Choosing N-representability conditions beyond P, Q and G: 7 electrons in 6 orbitals of SiN at 1.57 Å

SiN, with its nuclei 1.57 Å apart along z. We keep 7 electrons in 6 atom-centred combinations of ROHF/cc-pVDZ orbitals of the doublet, and freeze the other 14. They are 1 = s(Si), 2 = px(Si), 3 = px(N), 4 = py(Si), 5 = py(N), 6 = sp(N).

H = Σ h_pq E_pq + ½ Σ (pq|rs)(E_pq E_rs − δ_qr E_ps), where E_pq = a_p†a_q + b_p†b_q, and a and b annihilate up and down electrons. Our bounds are for this finite model, defined by these rounded integrals, with h_pq = h_qp, (pq|rs) = (qp|rs) = (rs|pq) and all others zero. All energies are in millihartree.
h11 = −2207, h22 = −2053, h33 = −3032, h44 = −2053, h55 = −3032, h66 = −3102, h16 = 113, h23 = −94, h45 = −94
(11|11) = 443, (11|22) = 368, (11|33) = 240, (11|44) = 368, (11|55) = 240, (11|66) = 242, (22|22) = 381, (22|33) = 285, (22|44) = 337, (22|55) = 276, (22|66) = 279, (33|33) = 690, (33|44) = 276, (33|55) = 620, (33|66) = 609, (44|44) = 381, (44|55) = 285, (44|66) = 279, (55|55) = 690, (55|66) = 609, (66|66) = 680
(12|12) = 73, (13|13) = 2, (14|14) = 73, (15|15) = 2, (16|16) = 5, (23|23) = 7, (24|24) = 22, (25|25) = 1, (26|26) = 7, (34|34) = 1, (35|35) = 35, (36|36) = 40, (45|45) = 7, (46|46) = 7, (56|56) = 40
(11|23) = −8, (11|45) = −8, (22|16) = −11, (22|23) = 2, (22|45) = 1, (33|16) = −6, (33|23) = −7, (33|45) = −6, (44|16) = −11, (44|23) = 1, (44|45) = 2, (55|16) = −6, (55|23) = −6, (55|45) = −7, (66|16) = −5, (66|23) = −8, (66|45) = −8
(12|13) = −7, (12|26) = −10, (12|36) = −3, (13|26) = −1, (14|15) = −7, (14|46) = −10, (14|56) = −3, (15|46) = −1, (16|23) = −3, (16|45) = −3, (23|45) = 5, (24|35) = 4, (25|34) = 1, (26|36) = −2, (46|56) = −2

How cheaply can we bound the energy E of the lowest doublet to within 0.7? The variational 2-RDM (two-electron reduced density matrix) lower bound, or bootstrap, is a semidefinite program. Its unknowns are the one- and two-body moments (expectation values), and it minimizes ⟨H⟩ under conditions that the true state meets. The moments that it finds, the minimizer, need not be those of any state. They can be taken real, and averaged over spin rotations and the changes of orbitals' signs that leave H unchanged. For an open shell, averaging over rotations makes the program smaller but the bound weaker. We start with the sum rules ⟨N⟩ = 7, ⟨E_pq N⟩ = 7⟨E_pq⟩ and ⟨S²⟩ = ¾, and with ⟨O†O⟩ ≥ 0 for every O that removes two electrons (the P condition), adds two (Q) or moves one (G). At each step we try further conditions, going on to larger ones, up to a limit, if none gains much. We shortlist them by their results, and from that list keep the cheapest that meets the target, or else the cheapest that gains at least three quarters as much as the best.

For orbital 1, say, n1 = E11, m1 = 2 − n1, q1 = n1 − 1, S1 is its spin, and z1 and s1 project on zero and single occupation. A configuration lists the number of electrons in each orbital. The upper bound comes from a trial state, here the lowest doublet eigenvector, at −11216.17. Its main configurations, with their weights rounded down, are 202111 24.3%, 211021 24.3%, 211111 17.1%, 202021 10.8%, 111112 7.2%, 102112 2.6%. Numbers are computed in floating point unless they are called proved. Proved bounds are rounded outwards. Unproved energies and gains can be off by 1 in their last digit, as we round them so that they add up. Working uses the printed numbers, an expectation value given without working uses the unrounded moments, and a 0 may be a small number rounded.

Step 1. P, Q and G give −11236.29, which leaves a gap of 20.12. We show a few of the moments, rounded, in units of 10⁻³. We mostly pick ones that differ a lot from the trial state's, or that a test below depends on.
moment | meaning | trial state | minimizer
q6 | excess electrons in sp(N) | 163 | 293
s3 | px(N) singly occupied | 531 | 564
s6 | sp(N) singly occupied | 836 | 702
m1q2 | holes in s(Si) times excess electrons in px(Si) | −15 | 24
S1·S2 | spin correlation of s(Si) and px(Si) | 5 | 24
E21² | a pair from s(Si) to px(Si) | −79 | −161
E52E35 | electrons from px(Si) to py(N) and from py(N) to px(N) | −563 | −504
Against the trial state, the minimizer changes the terms of H that move no electrons by −21.8. Among the others, it saves most on moving a pair from s(Si) to px(Si) (−6.0), then a pair from s(Si) to py(Si) (−6.0).

Erdahl's T1 condition is ⟨O†O + OO†⟩ ≥ 0 for any sum O of products of three annihilators. The three-body terms cancel. T2 is like T1, but for products of a creator followed by two annihilators. The negative eigenvalues of the whole T1 matrix, over spin orbitals, add up to −504 in those units, with most weight on products of the orbitals 123 (11%), 145 (11%), 236 (7%) and 456 (7%). Those of T2 add up to −2246, led by 2†23 (3%), 4†45 (3%), 2†45 (3%) and 4†23 (3%).

To find the numbered tests, we scan thousands of simple inequalities at the minimizer, and pick a few that it breaks, favouring short ones with a large estimated gain. For contrast, we sometimes add one that it meets.

(1) An odd number of electrons in s(Si) and sp(N) leaves a net spin. With Y = m1 − 2 q2 − 2 q3 − q6 and T = S1 + S6, Y + 2Tz is odd, so its square is at least 1, and averaging over rotations gives 3Y² + 4T² ≥ 3.
⟨Y²⟩ = ⟨9 + m1 + 2 z1 − 4 s2 − 4 s3 − s6 − 4 m1q2 − 4 m1q3 − 2 m1q6 + 8 q2q3 + 4 q2q6 + 4 q3q6⟩ = 9000 + 229 + 2(32) − 4(536) − 4(564) − 702 − 4(24) − 4(11) − 2(223) + 8(−431) + 4(−51) + 4(14) = 9
⟨T²⟩ = ⟨¾ s1 + ¾ s6 + 2 S1·S6⟩ = ¾(165) + ¾(702) + 2(−3) ≈ 644
⟨3Y² + 4T² − 3⟩ = 3(9) + 4(644) − 3000 = −397, which is impossible. The trial state gives 121. Mixing in 397/518 ≈ 77% of the trial state would repair it, so alone it can close at most that much of the gap.

(2) This tests the amplitude for moving an electron from px(Si) to px(N) with the T2 operators u = E24a5, v = E25a4 and w = E35a4, writing (u,v) for ⟨u†v + vu†⟩.
(u,u) = ⟨½ − ½ q2q4 − ½ q2q5 + ½ q4q5 − 2 S2·S4⟩ = 500 − ½(57) − ½(−15) + ½(−431) − 2(33) = 197.5
(v,v) = ⟨½ − ½ q2q4 − ½ q2q5 + ½ q4q5 − 2 S2·S5⟩ = 500 − ½(57) − ½(−15) + ½(−431) − 2(−27) = 317.5
(w,w) = ⟨½ − ½ q3q4 − ½ q3q5 + ½ q4q5 − 2 S3·S5⟩ = 500 − ½(−15) − ½(7) + ½(−431) − 2(28) = 232.5
(u,v) = ⟨−¼ + ¼ q2q4 + ¼ q2q5 − ¼ q4q5 + S2·S4 + S2·S5 − S4·S5⟩ = −250 + ¼(57) + ¼(−15) − ¼(−431) + 33 + (−27) − (−394) ≈ 268
(u,w) = ⟨−½ E32 − ½ E42E34 − ½ E52E35⟩ = −½(801) − ½(−259) − ½(−504) = −19
(v,w) = ⟨½ E32 − ½ E32q4 + E52E35⟩ = ½(801) − ½(−336) + (−504) = 64.5
For O = 6u − 5v + 2w, (O,O) = 36(197.5) + 25(317.5) + 4(232.5) − 60(268) + 24(−19) − 20(64.5) = −1848.5, which is impossible. The trial state gives 1726.

(3) While s(Si) holds one electron, the other orbitals have spin 0 or 1, to make ½ in all. Then S1·S = ½(S² + S1² − (S − S1)²) is ¾ or −¼. So S1·S ≤ ¾ s1.
⟨S1·S⟩ = ⟨¾ s1 + S1·S2 + S1·S3 + S1·S4 + S1·S5 + S1·S6⟩ = ¾(165) + 24 + (−15) + 24 + (−15) + (−3) ≈ 139
⟨¾ s1 − S1·S⟩ = ¾(165) − 139 = −15.25, which is impossible. The trial state gives 0.8.

Braces limit O to some orbitals. Three sets in braces give the orbitals for each of O's three factors. Doublet or quartet limits O to that spin. We can ask that a few orbitals have a positive reduced density matrix, with only the electron numbers and spins that the other orbitals can complete. Its higher moments are new unknowns, shared with any other condition on those orbitals.
A condition's cost is its number of Lagrange multipliers: one for an equation or inequality, and r(r + 1)/2 for each spin block with r rows, which makes 2034 for P, Q and G. Its least eigenvalue is that of its matrix at the current minimizer, in the moments' units, with a row for each distinct product of operators. Its gain is the rise in the bound when we add it and solve again. A density matrix has a row for each allowed state. Higher moments are chosen to make the least eigenvalue as large as possible, even where kept conditions share them.
To search for good orbitals for a type of condition, we estimate the gains of many choices, solve with up to three of the most promising, and list the best. Other candidates may just take the orbitals of a numbered test. In all we solve with 17 conditions, and list 10.
condition | cost | least eigenvalue | gain
(3) alone | 1 | – | 0.29
(1) alone | 1 | – | 0.57
(2) with any coefficients | 6 | −30 | 0.16
(3) for every choice of orbitals | 6 | – | 0.29
T2 on {2,3}†{4}{5} | 13 | −18 | 0.68
T2 on {4,5}†{2,3}{2,3} | 39 | −18 | 0.81
T1 on {1}{2,4}{2,3,4,5} | 93 | −17 | 2.98
density matrix of {4,5,6} | 104 | −1.1 | 1.22
T1 on {1,2,3,6} | 220 | −23 | 2.58
doublet T1 on {2,3}{4,5}{1,2,3,6} | 300 | −18 | 5.08
We keep doublet T1 on {2,3}{4,5}{1,2,3,6}, and the gap falls to 15.04.

Step 2.
moment | meaning | trial state | minimizer
q5 | excess electrons in py(N) | 373 | 297
q6 | excess electrons in sp(N) | 163 | 295
s6 | sp(N) singly occupied | 836 | 701
m1q4 | holes in s(Si) times excess electrons in py(Si) | −15 | 13
E41² | a pair from s(Si) to py(Si) | −79 | −158

The negative eigenvalues of T1 add up to −349, led by 145 (12%), 123 (10%), 345 (8%) and 455 (8%). Those of T2 add up to −1632, led by 2†45 (5%), 4†23 (4%), 2†23 (3%) and 4†45 (3%).

(4) An odd number of electrons in s(Si), py(Si) and py(N) leaves a net spin. With Y = m1 − q4 − q5 − 1 and T = S1 + S4 + S5, Y + 2Tz is odd, so 3Y² + 4T² ≥ 3.
⟨Y²⟩ = ⟨3 − m1 + 2 q4 + 2 q5 + 2 z1 − s4 − s5 − 2 m1q4 − 2 m1q5 + 2 q4q5⟩ = 3000 − 208 + 2(−361) + 2(297) + 2(30) − 554 − 595 − 2(13) − 2(19) + 2(−399) = 713
⟨T²⟩ = ⟨¾ s1 + ¾ s4 + ¾ s5 + 2 S1·S4 + 2 S1·S5 + 2 S4·S5⟩ = ¾(148) + ¾(554) + ¾(595) + 2(12) + 2(−13) + 2(−393) ≈ 185
⟨3Y² + 4T² − 3⟩ = 3(713) + 4(185) − 3000 = −121, which is impossible. The trial state gives 82.

(5) An orbital that is empty or doubly occupied acts as a spin ½ (Anderson's pseudospin), which adding a pair flips. W = ¼[(n1 − 1)(n3 − 1) − (E13² + E31²)] is a product of the pseudospins of s(Si) and px(N). It is ¼ or −¾ if neither is singly occupied, and otherwise 0. So W ≤ ¼(1 − s3).
⟨¼(1 − s3) − W⟩ = ⟨¼ − ¼ q3 − ¼ s3 + ¼ m1q3 + ½ E31²⟩ = 250 − ¼(329) − ¼(566) + ¼(6) + ½(−38) = 8.75, so it holds. The trial state gives 23.2.

(6) X = q2 + q3 + q6, the electrons in px(Si), px(N) and sp(N) less 3, takes integer values, so X² ≥ X.
⟨X⟩ = ⟨q2 + q3 + q6⟩ = −352 + 329 + 295 = 272
⟨X²⟩ = ⟨3 − s2 − s3 − s6 + 2 q2q3 + 2 q2q6 + 2 q3q6⟩ = 3000 − 543 − 566 − 701 + 2(−424) + 2(−62) + 2(19) = 256
⟨½X(X − 1)⟩ = ½(256) − ½(272) = −8, which is impossible. The trial state gives 5.

T2′ extends T2 by letting each of its two squares add its own single annihilators, on any of the same orbitals, to O.
We solve with 27 conditions, and list 12. From a long list like this one we also drop some at random, but never the best of all.
condition | cost | least eigenvalue | gain
density matrix of {1,3} | 15 | 2.9 | 0.00
(4) for every choice of orbitals | 20 | – | 0.47
(6) for every choice of orbitals | 20 | – | 0.05
T1 on {1}{2,4}{2,3,4,5} | 93 | −9.7 | 1.32
density matrix of {2,3,6} | 104 | −1.0 | 0.79
density matrix of {3,4,5} | 104 | −1.1 | 1.18
density matrix of {1,4,5} | 104 | −1.6 | 2.18
doublet T1 on {2,4}{1,3,5}{2,3,4,5} | 406 | −15 | 2.28
T2 on {2,3,6} | 423 | −12 | 0.37
doublet T1 on {1,2,5}{1,3,4,5}{2,3,4,5} | 741 | −24 | 4.21
T1 on {1,2,3,4,5} | 875 | −25 | 4.44
T2′ on {2,3,4}†{3,5}{2,4,5} | 981 | −22 | 2.63
We keep doublet T1 on {1,2,5}{1,3,4,5}{2,3,4,5}, and the gap falls to 10.83.

Step 3. The unit is now 10⁻⁴.
moment | meaning | trial state | minimizer
q6 | excess electrons in sp(N) | 1635 | 2243
s3 | px(N) singly occupied | 5305 | 5556
s6 | sp(N) singly occupied | 8361 | 7723
m1q2 | holes in s(Si) times excess electrons in px(Si) | −149 | 71
E21² | a pair from s(Si) to px(Si) | −789 | −1204

The negative eigenvalues of T1 add up to −1193, led by 145 (15%), 123 (13%), 236 (12%) and 456 (9%). Those of T2 add up to −7120, led by 2†45 (4%), 4†23 (4%), 1†12 (4%) and 1†13 (4%).

(7) An odd number of electrons in s(Si) and sp(N) leaves a net spin. With Y = m1 − 2 q2 − 2 q3 − q6 and T = S1 − S6, Y + 2Tz is odd, so 3Y² + 4T² ≥ 3.
⟨Y²⟩ = ⟨9 + m1 + 2 z1 − 4 s2 − 4 s3 − s6 − 4 m1q2 − 4 m1q3 − 2 m1q6 + 8 q2q3 + 4 q2q6 + 4 q3q6⟩ = 90000 + 1996 + 2(191) − 4(5471) − 4(5556) − 7723 − 4(71) − 4(198) − 2(1779) + 8(−4316) + 4(−406) + 4(121) = 245
⟨T²⟩ = ⟨¾ s1 + ¾ s6 − 2 S1·S6⟩ = ¾(1614) + ¾(7723) − 2(29) ≈ 6945
⟨3Y² + 4T² − 3⟩ = 3(245) + 4(6945) − 30000 = −1485, which is impossible. The trial state gives 1205. So alone it can close at most 1485/2690 ≈ 55% of the gap.

We solve with 27 conditions, and list 12.
condition | cost | least eigenvalue | gain
(7) alone | 1 | – | 0.19
density matrices of {1,2,6}, {1,3,6}, {1,4,6} and {1,5,6} | 416 | −6.4 | 0.23
T1 on {1,6}{2,3,4,5}{2,3,4,5} | 606 | −111 | 1.32
T2 on {2,3,4}†{3,5}{2,4,5} | 681 | −78 | 0.41
density matrix of {1,2,3,6} | 846 | −3.5 | 1.93
density matrix of {2,3,4,5} | 846 | −4.1 | 2.06
quartet T2 on {1,2,3,4,5,6}†{1,3,4,5}{2,3,4,5} | 1830 | −80 | 0.80
T2′ on {2,3,4,5}†{2,3,4}{2,3,4,5} | 2646 | −162 | 1.31
all of T1 | 2695 | −111 | 1.87
quartet T2 | 4095 | −89 | 1.58
T2 on {1,2,3,4,5}†{1,2,3,4}{1,2,3,4,5,6} | 15365 | −135 | 1.94
all of T2′ | 30201 | −310 | 8.53
We keep all of T2′, and the gap falls to 2.30.

We stop here, as the conditions have grown too costly.

These three additions cost 31242, and fall short of the target. Leaving out each addition in turn would lose 0.00, 0.00 and 8.53. For comparison, P, Q and G would leave 8.96 with all of T1 at a cost of 2695.

For the member of the multiplet with Sz = S, which S₊ annihilates, instead of the average over rotations, P, Q and G alone would cost 5772 and leave an energy gap of 11.08.

For the conditions that we kept, the Lagrange multipliers write H as a constant plus terms with nonnegative expectation values (a sum-of-squares certificate, too long to print). Rounding them and the trial state, checking in exact arithmetic and rounding the result outwards proves −11218.48 ≤ E ≤ −11216.17.
Evaluating the certificate in the trial state shows where the remaining gap is, rounded so as to add up: 0.08 in Q, 0.65 in G and 1.57 in all of T2′. The other conditions have under 0.01 each.